Proving Temple's hypothesis for ¹Σ⁺, ³Σ⁺ and ³Π in Be₂H⁷⁺ (line with spacings R and 2R, R = 0.8 bohr)

Two electrons move in the continuum around fixed nuclei: H, Be(1) and Be(2) lie on a line in that order, with spacings R and 2R, where R = 0.8. In atomic units Ĥ = h₁ + h₂ + 1/r₁₂, with h = −∇²/2 − 1/r_H − 4/r_Be(1) − 4/r_Be(2). Energies omit the nuclear repulsion, 4/0.8 + 16/1.6 + 4/2.4 ≈ 16.667. The point group is C∞v, of whose rotations about the z axis only multiples of 45° are used to sort the states. In each of the sectors ¹Σ⁺ (totally symmetric), ³Σ⁺ and ³Π (transforming like x), the levels are E₀ ≤ E₁ ≤ …, with each multiplet counted once. How much repulsion must a bound on E₁ keep for Temple's inequality to bound E₀?

Bounds are rounded outwards (lower ones and ρ down, upper ones up). Gaps and widths come from the printed numbers, and the gaps are rounded up.

For a normalized ψ of K symmetrized correlated Gaussians, λ = ⟨Ĥ⟩ is an upper bound and r = (Ĥ − λ)ψ is the residual. If λ < ρ ≤ E₁, then (Ĥ − E₀)(Ĥ − ρ) ≥ 0, which gives Temple's E₀ ≥ λ − ‖r‖²/(ρ − λ). Even with half its kinetic energy, h is certified to stay above −23. So with T the electrons' kinetic energy and any s > 0, Ĥ + c ≥ (T + s)/2 for c = 46 + s/2. Dividing the product by Ĥ + c discounts the residual's short wavelengths, and gives the weighted bound E₀ ≥ λ − μ(ρ + c)/(ρ − λ) for a certified μ ≥ 2⟨r|(T + s)⁻¹|r⟩. Both norms are rounded up far enough to cover the rounding of λ.

The states of h below −2.1 are counted by the eigenvalues above 1 of its Birman–Schwinger kernel. Expanding that in 1950 Sturmians, with a bound on the rest, shows that eigenvalue number 26 is at most 0.975, so there are only 25: 9×σ + 5×π + 2×δ + φ. Gaussian orbitals |i⟩ approximate those, and 4×σ + 2×π more, marked °, allow for correlation. Bounds on their residuals prove h ≥ Σ eᵢ|i⟩⟨i| − 2.1(1 − P), where P projects on all 33. These are the main ones used below, with their radius about the centre of charge, their mean inverse distance from each kind of centre (which shows where they sit) and their e:

orbital | √⟨r²⟩ | ⟨1/r_H⟩ | ⟨1/r_Be(1)⟩ | ⟨1/r_Be(2)⟩ | e
1σ | 0.757 | 1.24 | 3.94 | 0.68 | −11.767
2σ | 1.04 | 0.44 | 0.71 | 3.93 | −10.932
3σ | 1.04 | 1.06 | 1.21 | 1.04 | −5.804
1π | 1.19 | 0.71 | 1.04 | 0.77 | −5.268
4σ | 1.5 | 1.30 | 1.33 | 0.58 | −4.988
2π | 1.5 | 0.64 | 0.81 | 0.94 | −4.266
7σ | 2.1 | 0.53 | 0.67 | 0.66 | −2.923
3π | 2.3 | 0.54 | 0.62 | 0.49 | −2.914
8σ | 2.7 | 0.61 | 0.65 | 0.36 | −2.629
11σ° | 1.6 | 0.70 | 1.84 | 1.83 | −1.236
12σ° | 1.7 | 1.09 | 2.04 | 0.97 | −0.799

Without repulsion a configuration has its bare energy, the sum of its e. A state with an electron outside P is only known to lie above −11.767 − 2.1 = −13.867, a ceiling on every bound from these orbitals. Bazley's projection restores part of the repulsion: by Cauchy–Schwarz, 1/r₁₂ is at least the operator that is (Q r₁₂ Q)⁻¹ on a set Q of configurations and 0 elsewhere, so that replacement lowers every level. A bound is set either by an eigenvalue of the matrix inside Q or by something left outside. Q starts from the lowest two configurations. Each later step adds the lowest one outside if that holds the bound down, and otherwise the one that gains most at that step. The first few give a certificate: with their bare energies D on a diagonal and a rounded matrix M ≥ Q r₁₂ Q, completing squares in D + M⁻¹ − x leaves as many negative ones as there are eigenvalues below x. That is done with the exact M⁻¹ and shown rounded, without terms under 0.0005, and rounding M and x can leave it a little below the table's row for the same configurations. The conclusions use each table's last row, and not these short certificates. Each table also shows how far below λ the two bounds on E₀ fall with that ρ, rounded up.

¹Σ⁺ has 13·14/2 (σ⊗σ) + 7·8/2 (π⊗π) + 2·3/2 (δ⊗δ) + 1·2/2 (φ⊗φ) = 123 configurations. With K = 256 (46 s), λ = −22.093771, ‖r‖² = 1.46, s = 10, c = 51 and μ = 6.94×10⁻⁶.

added to Q | its bare energy | ρ set by | ρ | ρ − λ | Temple gap | weighted gap
nothing |  | 1σ 2σ | −22.699 | −0.605229 | no bound | no bound
(1σ)² | −11.767 − 11.767 = −23.534 | (2σ)² | −21.864 | 0.229771 | 6.36 | 0.000881
1σ 2σ | −11.767 − 10.932 = −22.699 | (2σ)² | −21.864 | 0.229771 | 6.36 | 0.000881
(2σ)² | −10.932 − 10.932 = −21.864 | Q's matrix | −21.618 | 0.475771 | 3.07 | 0.000429
1σ 4σ | −11.767 − 4.988 = −16.755 | Q's matrix | −21.550 | 0.543771 | 2.69 | 0.000376
1σ 12σ° | −11.767 − 0.799 = −12.566 | Q's matrix | −21.536 | 0.557771 | 2.62 | 0.000367
1σ 8σ | −11.767 − 2.629 = −14.396 | Q's matrix | −21.511 | 0.582771 | 2.51 | 0.000352
all 123 |  | Q's matrix | −21.330 | 0.763771 | 1.92 | 0.000270

In this order it takes one configuration to lift ρ above λ. For the first three, with x = −21.624:

rows of M | rows of M⁻¹, to four decimals | diagonal of D + M⁻¹ − x
0.583  −0.195  0.041 | 1.7911  0.2169  −0.0472 | −0.1189
−0.195  1.565  −0.209 | 0.2169  0.6967  0.2298 | −0.3783
0.041  −0.209  0.595 | −0.0472  0.2298  1.7646 | 1.5246

The quadratic form is about 1.525(v₃ − 0.031v₁ + 0.151v₂)² − 0.413(v₂ − 0.542v₁)² + 0.0012v₁². Outside Q nothing is below 1σ 3σ at −17.571, so E₁ ≥ −21.624, against the table's −21.618.

³Σ⁺ has 13·12/2 (σ⊗σ) + 7·6/2 (π⊗π) + 2·1/2 (δ⊗δ) = 100 configurations. With K = 256 (51 s), λ = −22.0536887, ‖r‖² = 1.19, s = 10, c = 51 and μ = 2.70×10⁻⁶.

added to Q | its bare energy | ρ set by | ρ | ρ − λ | Temple gap | weighted gap
nothing |  | 1σ 3σ | −17.571 | 4.4826887 | 0.266 | 0.0000202
1σ 2σ | −11.767 − 10.932 = −22.699 | 1σ 3σ | −17.571 | 4.4826887 | 0.266 | 0.0000202
1σ 3σ | −11.767 − 5.804 = −17.571 | 1σ 4σ | −16.755 | 5.2986887 | 0.225 | 0.0000175
1σ 4σ | −11.767 − 4.988 = −16.755 | 2σ 3σ | −16.736 | 5.3176887 | 0.224 | 0.0000174
2σ 3σ | −10.932 − 5.804 = −16.736 | Q's matrix | −16.695 | 5.3586887 | 0.223 | 0.0000173
1σ 7σ | −11.767 − 2.923 = −14.690 | Q's matrix | −16.671 | 5.3826887 | 0.222 | 0.0000173
1σ 11σ° | −11.767 − 1.236 = −13.003 | Q's matrix | −16.659 | 5.3946887 | 0.221 | 0.0000172
all 100 |  | Q's matrix | −16.604 | 5.4496887 | 0.219 | 0.0000171

Dropping the repulsion already gives ρ > λ. For the first three, with x = −16.696:

rows of M | rows of M⁻¹, to four decimals | diagonal of D + M⁻¹ − x
1.646  −0.104  0.054 | 0.6117  0.0539  −0.0229 | −5.3913
−0.104  1.149  −0.075 | 0.0539  0.8784  0.0498 | 0.0034
0.054  −0.075  1.265 | −0.0229  0.0498  0.7944 | 0.7354

The quadratic form is about −5.391(v₁ − 0.010v₂ + 0.004v₃)² + 0.736(v₃ + 0.067v₂)² + 0.0006v₂². Outside Q nothing is below 2σ 3σ at −16.736, so E₁ ≥ −16.736.

³Π has 13·7 (σ⊗π) + 7·2 (π⊗δ) + 2·1 (δ⊗φ) = 107 configurations. With K = 256 (78 s), λ = −16.16650, ‖r‖² = 1.27, s = 10, c = 51 and μ = 7.03×10⁻⁵. This ψ also reaches ³Φ, which Bazley's bound puts above −13.867.

added to Q | its bare energy | ρ set by | ρ | ρ − λ | Temple gap | weighted gap
nothing |  | 2σ 1π | −16.200 | −0.03350 | no bound | no bound
1σ 1π | −11.767 − 5.268 = −17.035 | 2σ 1π | −16.200 | −0.03350 | no bound | no bound
2σ 1π | −10.932 − 5.268 = −16.200 | 1σ 2π | −16.033 | 0.13350 | 9.52 | 0.01842
1σ 2π | −11.767 − 4.266 = −16.033 | Q's matrix | −15.566 | 0.60050 | 2.12 | 0.00415
2σ 3π | −10.932 − 2.914 = −13.846 | Q's matrix | −15.555 | 0.61150 | 2.08 | 0.00408
2σ 2π | −10.932 − 4.266 = −15.198 | Q's matrix | −15.545 | 0.62150 | 2.05 | 0.00402
3σ 2π | −5.804 − 4.266 = −10.070 | Q's matrix | −15.542 | 0.62450 | 2.04 | 0.00400
all 107 |  | Q's matrix | −15.523 | 0.64350 | 1.98 | 0.00388

In this order it takes two configurations to lift ρ above λ. For the first three, with x = −15.567:

rows of M | rows of M⁻¹, to four decimals | diagonal of D + M⁻¹ − x
1.282  −0.046  −0.285 | 0.8131  0.0306  0.1439 | −0.6549
−0.046  1.567  −0.073 | 0.0306  0.6406  0.0341 | 0.0076
−0.285  −0.073  1.626 | 0.1439  0.0341  0.6418 | 0.1758

The quadratic form is about −0.655(v₁ − 0.047v₂ − 0.220v₃)² + 0.207(v₃ + 0.197v₂)² + 0.0010v₂². Outside Q nothing is below 2σ 2π at −15.198, so E₁ ≥ −15.567, against the table's −15.566.

Below, E₀ is enclosed by λ and the smallest gap. Separate Ritz calculations bound E₁ from above. The width of E₀'s enclosure is given relative to the ionization energy (the ion's ground energy, from a separate trial function, less this level's upper bound: −11.763 + 22.093 = 10.330 for ¹Σ⁺, −11.763 + 22.053 = 10.290 for ³Σ⁺, −11.763 + 16.166 = 4.403 for ³Π).

sector | leading configurations of E₀ → E₁ (uncertified) | E₀ | width | E₁ | E₁ − E₀
¹Σ⁺ | 1σ 2σ (85%) → (1σ)² (85%) | [−22.094041, −22.093771] | 0.0026% | [−21.33, −21.094] | [0.763, 1.001]
³Σ⁺ | 1σ 2σ (over 99%) → 1σ 3σ (98%) | [−22.0537058, −22.0536887] | 0.00017% | [−16.604, −16.572] | [5.449, 5.482]
³Π | 1σ 1π (94%) → 2σ 1π (92%) | [−16.17038, −16.16650] | 0.088% | [−15.523, −15.503] | [0.643, 0.668]

The second Ritz value of ψ's Gaussians, −16.524 in ³Σ⁺ and −15.484 in ³Π, is above E₁ and would be a false ρ. The lowest triplet is ³Σ⁺, as the same methods give ³Π ≥ −16.17038, ³Δ ≥ −14.464 and at least −13.867 in every other sector.